One electron on the bare nuclei of CHClF₂ (SMILES FC(F)Cl)

The 5 nuclei of CHClF₂ are fixed by this idealized Z-matrix, in bohr and degrees:
F1
C2 F1 2.56
F3 C2 2.56 F1 107
Cl4 C2 3.33 F1 110.2 F3 −120
H5 C2 2.07 F1 109.4 F3 118
One nonrelativistic electron in ℝ³ has H = −½Δ − Σ Zᵢ/rᵢ in atomic units. We enclose the deepest levels of this ion, CHClF₂⁴¹⁺.

Bounds are rounded outwards (lower ones down, upper ones up). Percentages come from the printed numbers.

Near a nucleus Z, the other 4 attract by Φ + U₁ + U₂ + …, where the multipole Uₗ has the angular mean square (Mₗrˡ)²/(2l+1), so M₁ is the field. Its 1s level should be near e = −Z²/2 − Φ. Distances are shown rounded, but all sums use them unrounded.
F1: Φ = 6/2.56 + 9/4.12 + 17/4.85 + 1/3.79 ≈ 8.299, so e ≈ −48.799. The fields, 0.92 from C2, 0.72 from Cl4, 0.53 from F3 and 0.070 from H5, combine to M₁ = 1.99; M₂ = 0.499 and M₃ = 0.146.
F3: Φ = 9/4.12 + 6/2.56 + 17/4.86 + 1/3.78 ≈ 8.296, so e ≈ −48.796. The fields, 0.92 from C2, 0.72 from Cl4, 0.53 from F1 and 0.070 from H5, combine to M₁ = 1.99; M₂ = 0.499 and M₃ = 0.146.
Cl4: Φ = 9/4.85 + 6/3.33 + 9/4.86 + 1/4.50 ≈ 5.733, so e ≈ −150.233. The fields, 0.54 from C2, 0.38 from F1, 0.38 from F3 and 0.049 from H5, combine to M₁ = 1.26; M₂ = 0.276 and M₃ = 0.062.

Cutting space into disjoint balls and their exterior, with Neumann conditions, lowers every level. For a nucleus alone in a ball of radius d, the slopes of hydrogen's regular s and p solutions at Zd give floors, in units of Z²: Cl (d = 0.9) has its first two levels above −0.501×289 and −0.126×289; F (d = 1.1) has its first two levels above −0.501×81 and −0.142×81; C (d = 0.7) has no level under −0.522×36; H (d = 0.5) has no level under −3.056. In Cl4's ball the others attract by at most Σ Z/(distance − 0.9) ≈ 9/3.95 + 6/2.43 + 9/3.96 + 1/3.60, which rounds up to 7.4. The exterior's potential is harmonic, so it is lowest on some ball's surface. For each ball, here are that attraction, the floors under its first two levels, and the floor under the potential on its surface.
ball | others | first | second | surface
F1, F3 | 12.0 | −52.6 | −23.6 | −20.2
C2 | 16.9 | −35.7 | – | −25.5
Cl4 | 7.4 | −152.2 | −43.9 | −26.3
H5 | 13.6 | −16.7 | – | −15.6
So at most 3 levels lie under ρ = −43.9, set by Cl4's second level, and the ground energy is at least −152.2, against −882 for the united atom. The balls tried give no ρ a full hartree above the 1s levels of C, so those aren't enclosed.

With that count, Temple's lower bound lies about σ²/(−43.9 − e) under the energy of a trial function with variance σ². A plain 1s has σ² ≈ M₁²/Z² + 9M₂²/2Z⁴ + 45M₃²/Z⁶. The factor 1 + Σ Uₗ(1/(lZ²) + r/((l+1)Z)), over l ≤ L, cancels those multipoles and gains about 9M₁²/4Z⁴ + 15M₂²/2Z⁶ + 525M₃²/8Z⁸.
F1: σ² ≈ 1.99²/81 + 0.499²/1458 + 0.146²/11810 ≈ 0.049, and with every remainder bounded it is at most 0.050, costing 0.050/4.90 = 0.010. Polarizing gains 0.0014 + 3.5×10⁻⁶ + 3.2×10⁻⁸, and leaves σ² ≤ 0.00025, 1.7×10⁻⁵, 1.4×10⁻⁵ for L = 1, 2, 3.
F3: σ² ≈ 1.99²/81 + 0.499²/1458 + 0.146²/11810 ≈ 0.049, and with every remainder bounded it is at most 0.050, costing 0.050/4.90 = 0.010. Polarizing gains 0.0014 + 3.5×10⁻⁶ + 3.2×10⁻⁸, and leaves σ² ≤ 0.00025, 1.7×10⁻⁵, 1.4×10⁻⁵ for L = 1, 2, 3.
Cl4: σ² ≈ 1.26²/289 + 0.276²/18560 + 0.062²/536390 ≈ 0.0055, and with every remainder bounded it is at most 0.0056, costing 0.0056/106 = 5.3×10⁻⁵. Polarizing gains 4.3×10⁻⁵ + 2.4×10⁻⁸ + 3.6×10⁻¹¹, and leaves σ² ≤ 4.5×10⁻⁶, 2.2×10⁻⁸, 1.4×10⁻⁸ for L = 1, 2, 3.

Lehmann's method treats the 3 functions together: if (H−λ)(H−ρ) is negative on the span of m of them, m levels lie between λ and ρ. Terms between sites are bounded by Cauchy–Schwarz. This and Ritz's upper bounds take 0.2 s of interval arithmetic. The table has each level's enclosure without polarization, its widths before rounding as L grows, and the best enclosure.
level | near | L=0 | widths at L=1, 2, 3 | best | width/Φ
1 | Cl4 | [−150.233126, −150.233073] | 4×10⁻⁸, 2×10⁻¹⁰, 1×10⁻¹⁰ | [−150.233116320, −150.233116318] | 3×10⁻⁸%
2 | F1 | [−48.810, −48.798] | 5×10⁻⁵, 3×10⁻⁶, 2×10⁻⁶ | [−48.800360, −48.800357] | 4×10⁻⁵%
3 | F3 | [−48.807, −48.796] | 5×10⁻⁵, 3×10⁻⁶, 2×10⁻⁶ | [−48.797771, −48.797768] | 4×10⁻⁵%

Only the rounding of the Z-matrix makes Φ differ within {F1, F3}, which symmetry would make equivalent. To more digits F1's e is in [−48.7989921, −48.7989920], so level 2 lies between 0.00136 and 0.00137 below it. The balls' −152.2 was 1.3% too low.